Temple's inequality by Wick ordering in three dimensions

(a) A particle in three dimensions has H = −∇² + V with V = x⁴/10 + x² − xz/2 + y² + yz/2 + 4z² (ħ²/2m = 1). E₀ is its lowest energy. Enclose E₀ from the mean and variance of H in a Gaussian.
(b) As in (a), with V = x⁴/5 + x² − xz/2 + y² + yz/2 + 4z².
(c) As in (a), with V = x⁴ + x² − xz/2 + y² + yz/2 + 4z².

Bounds are rounded outwards (lower ones down, upper ones up), and energy variances are rounded up. Gaps and percentages come from the rounded numbers as printed.

(a) The ground state is unchanged by every reversal of coordinates that keeps V; let E₁ be the next such level. With V₀ = 49x²/64 + 49y²/64 + 225z²/64,
  V − V₀ = (1/10)(x² − 85/64)² + (1/2)(x − z/2)² + (15/64)(y + 16z/15)² + 89z²/960 − 1445/8192
V₀'s first such excited state is the one that grows as x² times its Gaussian, at 7/8 + 7/8 + 15/8 + 7/4 + 7/4 = 57/8, so E₁ ≥ 57/8 − 1445/8192 > 69/10 = ρ. If E₁ ≥ ρ, then (H − E₀)(H − ρ) ≥ 0, so a state of mean energy η < ρ and variance σ² gives Temple's bounds η − σ²/(ρ − η) ≤ E₀ ≤ η.

If a Gaussian φ² gives x the variance α, the Wick powers :x²: = x² − α, :x³: = x³ − 3αx and :x⁴: = x⁴ − 6αx² + 3α² are orthogonal, with ⟨(:xⁿ:)²⟩ = n!αⁿ. Mixed powers are their products. In them, the constant term of Hφ/φ is η and the rest gives σ².

Take φ = e^(−x²/2 − y²/2 − z²), with variances (1/2, 1/2, 1/4). Then
  Hφ/φ = x⁴/10 − xz/2 + yz/2 + 4
    = (1/10):x⁴: + (3/10):x²: − (1/2):xz: + (1/2):yz: + 163/40
  σ² = (1/10)²(3/2) + (3/10)²(1/2) + (1/2)²(1/8) + (1/2)²(1/8) ≤ 0.123
with 37% of that from :x²:. So η = 163/40 and E₀ ≥ 163/40 − 0.123/(69/10 − 163/40) = 91111/22600 > 4.0314.

Take φ = e^(−3x²/5 − y²/2 − z²), with variances (5/12, 1/2, 1/4). Then
  Hφ/φ = x⁴/10 − 11x²/25 − xz/2 + yz/2 + 21/5
    = (1/10):x⁴: − (19/100):x²: − (1/2):xz: + (1/2):yz: + 651/160
  σ² = (1/10)²(625/864) + (19/100)²(25/72) + (1/2)²(5/48) + (1/2)²(1/8) ≤ 0.0771
with 41% of that from :yz:. So η = 651/160 and E₀ ≥ 651/160 − 0.0771/(69/10 − 651/160) > 4.0415.

So 4.0415 ≤ E₀ ≤ 4.0688, a gap of 0.67% of the zero-point energy. Numerically (uncertified) E₀ ≈ 4.05553. On the same scale the lower bounds 4.0314 and 4.0415 miss it by 0.59% and 0.35%, and the upper bounds 4.0750 and 4.0688 by 0.48% and 0.33%.

(b) With V₀ = x² + 49y²/64 + 225z²/64,
  V − V₀ = (1/5)(x² − 5/4)² + (1/2)(x − z/2)² + (15/64)(y + 16z/15)² + 89z²/960 − 5/16
V₀'s first such excited state is the one that grows as y² times its Gaussian, at 1 + 7/8 + 15/8 + 7/4 + 7/4 = 29/4, so E₁ ≥ 29/4 − 5/16 > 69/10 = ρ.

Take φ = e^(−x²/2 − y²/2 − z²), with variances (1/2, 1/2, 1/4). Then
  Hφ/φ = x⁴/5 − xz/2 + yz/2 + 4
    = (1/5):x⁴: + (3/5):x²: − (1/2):xz: + (1/2):yz: + 83/20
  σ² = (1/5)²(3/2) + (3/5)²(1/2) + (1/2)²(1/8) + (1/2)²(1/8) ≤ 0.303
with 59% of that from :x²:. So η = 83/20 and E₀ ≥ 83/20 − 0.303/(69/10 − 83/20) = 22219/5500 > 4.039.

Take φ = e^(−3x²/5 − y²/2 − z²), with variances (5/12, 1/2, 1/4). Then
  Hφ/φ = x⁴/5 − 11x²/25 − xz/2 + yz/2 + 21/5
    = (1/5):x⁴: + (3/50):x²: − (1/2):xz: + (1/2):yz: + 989/240
  σ² = (1/5)²(625/864) + (3/50)²(25/72) + (1/2)²(5/48) + (1/2)²(1/8) ≤ 0.0875
with 36% of that from :yz:. So η = 989/240 and E₀ ≥ 989/240 − 0.0875/(69/10 − 989/240) > 4.089.

So 4.089 ≤ E₀ ≤ 4.121, a gap of 0.78% of the zero-point energy. Numerically (uncertified) E₀ ≈ 4.1090. On the same scale the lower bounds 4.039 and 4.089 miss it by 1.7% and 0.49%, and the upper bounds 4.150 and 4.121 by 1.0% and 0.29%.

(c) With V₀ = 25x²/16 + 49y²/64 + 225z²/64,
  V − V₀ = (x² − 17/32)² + (1/2)(x − z/2)² + (15/64)(y + 16z/15)² + 89z²/960 − 289/1024
V₀'s first such excited state is the one that grows as y² times its Gaussian, at 5/4 + 7/8 + 15/8 + 7/4 + 7/4 = 15/2, so E₁ ≥ 15/2 − 289/1024 > 36/5 = ρ.

Take φ = e^(−x² − y²/2 − z²), with variances (1/4, 1/2, 1/4). Then
  Hφ/φ = x⁴ − 3x² − xz/2 + yz/2 + 5
    = :x⁴: − (3/2):x²: − (1/2):xz: + (1/2):yz: + 71/16
  σ² = (3/32) + (3/2)²(1/8) + (1/2)²(1/16) + (1/2)²(1/8) ≤ 0.422
with 67% of that from :x²:. So η = 71/16 and E₀ ≥ 71/16 − 0.422/(36/5 − 71/16) > 4.284.

Take φ = e^(−5x²/6 − y²/2 − z²), with variances (3/10, 1/2, 1/4). Then
  Hφ/φ = x⁴ − 16x²/9 − xz/2 + yz/2 + 14/3
    = :x⁴: + (1/45):x²: − (1/2):xz: + (1/2):yz: + 1321/300
  σ² = (243/1250) + (1/45)²(9/50) + (1/2)²(3/40) + (1/2)²(1/8) ≤ 0.245
with 79% of that from :x⁴:. So η = 1321/300 and E₀ ≥ 1321/300 − 0.245/(36/5 − 1321/300) > 4.315.

So 4.315 ≤ E₀ ≤ 4.404, a gap of 2.0% of the zero-point energy. Numerically (uncertified) E₀ ≈ 4.3845. On the same scale the lower bounds 4.284 and 4.315 miss it by 2.3% and 1.6%, and the upper bounds 4.438 and 4.404 by 1.2% and 0.44%.